Casimir inequalities for a spin-½ Heisenberg strip with four sites, one pentagon and one hexagon per cell

Each cell n ∈ ℤ has spins aₙ, bₙ, cₙ and dₙ of length ½ (ħ = 1), and

H = Σₙ [aₙ·bₙ + 4 (aₙ·cₙ + cₙ·bₙ₊₁ + cₙ·dₙ + dₙ·dₙ₊₁) + bₙ·aₙ₊₁].

Bound the ground-state energy per cell, e, in exact rationals by adding angular momenta.

Bounds and percentage ranges are rounded outwards (lower ends down, upper ends up), but a fraction's decimal after ≈ is rounded to the nearest. The gap and percentages come from the printed bounds.

Averaged over n, let x = ⟨aₙ·bₙ⟩, y = ⟨aₙ·cₙ + cₙ·bₙ₊₁⟩/2, z = ⟨bₙ·aₙ₊₁⟩, u = ⟨cₙ·dₙ⟩ and v = ⟨dₙ·dₙ₊₁⟩, so that e = x + 8y + z + 4u + 4v. A block here is two groups of spins, with one coupling inside each and one between them. The pairs in a group of total length A add up to [A(A + 1) − Σs(s + 1)]/2, and groups of lengths A ≥ B have a scalar product in [−B(A + 1), AB]. A block's lowest level, averaged over its images under the lattice's symmetries, is a linear inequality on the means, and a linear program combines these.

Single bonds give x ≥ −3/4, y ≥ −3/4, z ≥ −3/4, u ≥ −3/4 and v ≥ −3/4, so e ≥ −3/4 − 6 − 3/4 − 3 − 3 = −27/2 = −13.5.

Blocks of three spins:
- b₁·(a₁ + a₂) ≥ −½×(1 + 1), so x + z ≥ −1 (the last optimum had −3/2).
- c₁·(a₁ + b₂) ≥ −½×(1 + 1), so y ≥ −1/2 (was −3/4).
- c₁·(a₁ + d₁) ≥ −½×(1 + 1), so y + u ≥ −1 (was −3/2).
- d₂·(d₁ + d₃) ≥ −½×(1 + 1), so v ≥ −1/2 (was −3/4).
Then e = (x + z) + 4y + 4(y + u) + 4v ≥ −1 − 2 − 4 − 2 = −9. An optimal point is x = −1/2, y = −1/2, z = −1/2, u = −1/2, v = −1/2.

Blocks of four spins:
- a₂·(b₁ + b₂ + c₂) ≥ −½×(3/2 + 1), so x + y + z ≥ −5/4 (was −3/2).
- c₁·(a₁ + d₁ + b₂) ≥ −½×(3/2 + 1), so 2y + u ≥ −5/4 (was −3/2).
- d₂·(d₁ + c₂ + d₃) ≥ −½×(3/2 + 1), so u + 2v ≥ −5/4 (was −3/2).
Then e = (x + y + z) + 3y + 2(2y + u) + 2(u + 2v) ≥ −5/4 − 3/2 − 5/2 − 5/2 = −31/4 = −7.75. An optimal point is x = −1/2, y = −1/2, z = −1/4, u = −1/4, v = −1/2. Such blocks of five or six gain nothing in x, y, z, u and v alone.

Bring in the uncoupled p = ⟨bₙ·cₙ + cₙ·aₙ₊₁⟩/2 and q = ⟨aₙ·aₙ₊₁ + bₙ·bₙ₊₁⟩/2, which must cancel in the end:
- With a₂ + b₂ of length 0 or 1, (a₂ + b₂)·(b₁ + c₁ + c₂ + a₃) + 3 a₂·b₂ is at least 0 − 9/4 = −9/4 or −3 + 3/4 = −9/4, so 3x + 2y + 2z + 2p + 2q ≥ −9/4.
- a₂·(b₁ + c₂) ≥ −½×(1 + 1), so y + z ≥ −1.
- With a₁ + c₁ of length 0 or 1, −2 a₂·(a₁ + c₁) + a₁·c₁ is at least 0 − 3/4 = −3/4 or −1 + 1/4 = −3/4, so y − 2p − 2q ≥ −3/4.
Then e = (1/3)(3x + 2y + 2z + 2p + 2q) + (8/3)y + (1/3)(y + z) + 2(2y + u) + (1/3)(y − 2p − 2q) + 2(u + 2v) ≥ −3/4 − 4/3 − 1/3 − 5/2 − 1/4 − 5/2 = −23/3 ≈ −7.6667. An optimal point is x = −1/6, y = −1/2, z = −1/2, u = −1/4, v = −1/2, p = 1/16, q = 1/16.

All two-group blocks of up to six among nine consecutive spins (ordered a₁, b₁, c₁, d₁, a₂, …), with 21 unknowns, give e ≥ −7.3497 from 14 inequalities, a separate certificate that is not printed. The uncoupled p and q were picked with hindsight, by trying subsets of the means in this program's certificate.

From above, take products of blocks in which two groups at full length are coupled to their least total spin. The projection theorem gives the moments, and a bond between blocks has their product. Periods of 1 and 2 cells were searched.
- Single spins, repeated every two cells: point a₁, d₁, b₂, c₂ up and b₁, c₁, a₂, d₂ down. Then x = −1/4, y = −1/4, z = 1/4, u = −1/4 and v = −1/4, so e ≤ −4.
- Pairs, repeated every two cells: couple a₁ with b₁ to a singlet, so that ⟨a₁·b₁⟩ = −3/4; likewise c₁ with b₂; likewise d₁ with d₂; likewise a₂ with c₂. Then x = (−3/4 + 0)/2 = −3/8, y = (2×0 − 2×3/4)/4 = −3/8, z = 0, u = 0 and v = (−3/4 + 0)/2 = −3/8, so e ≤ −39/8 = −4.875.
- Up to five spins, repeated every two cells: couple a₁ + d₁ + b₂ (spin 3/2) with c₁ to total spin 1, pointing up, so that, for example, ⟨a₁·c₁⟩ = −5/12, ⟨aᶻ₁⟩ = 5/12 and ⟨cᶻ₁⟩ = −1/4; likewise a₂ + d₂ + b₃ with c₂, pointing down. Then x = −25/144, y = −5/12, z = 25/144, u = −5/12 and v = −25/144, so e ≤ −205/36 ≈ −5.6944.

Numerically, locally translation-invariant density matrices on 11 spins certify e ≥ −6.794 (0.6 s for the best cluster tried), and a matrix-product state of bond dimension 32 certifies e ≤ −6.485 (2 s). The gap between the rational bounds −7.3497 (from all two-group blocks) and −205/36 is 1.66, about 26% of |e| ≈ 6.485. By the numerical bounds, the rational lower bound's own error is 33 to 53% of that gap.

The matrix-product state has x = −0.3236, y = −0.4564, z = 0.1056, u = −0.2753, v = −0.3788, p = 0.1565 and q = −0.2037 (uncertified). Its excess over −23/3, which includes its own error, is the sum of each inequality's slack times its multiplier:

inequality | slack | multiplier | product
3x + 2y + 2z + 2p + 2q ≥ −9/4 | 0.4832 | 1/3 | 0.1611
y ≥ −1/2 | 0.0436 | 8/3 | 0.1163
y + z ≥ −1 | 0.6492 | 1/3 | 0.2164
2y + u ≥ −5/4 | 0.0619 | 2 | 0.1238
y − 2p − 2q ≥ −3/4 | 0.3880 | 1/3 | 0.1293
u + 2v ≥ −5/4 | 0.2171 | 2 | 0.4342

These products, from the rounded means, add up to 1.1811.

With coupling J on the y, u and v bonds, e = x + 2Jy + z + Ju + Jv. Leaving out the uncoupled pairs, the inequalities above give:

J | optimal x, y, z, u, v | e ≥
0 to 1 | −3/4, −1/4, −1/4, −3/4, −1/4 | −1 − (3/2)J
1 to 8 | −1/2, −1/2, −1/4, −1/4, −1/2 | −3/4 − (7/4)J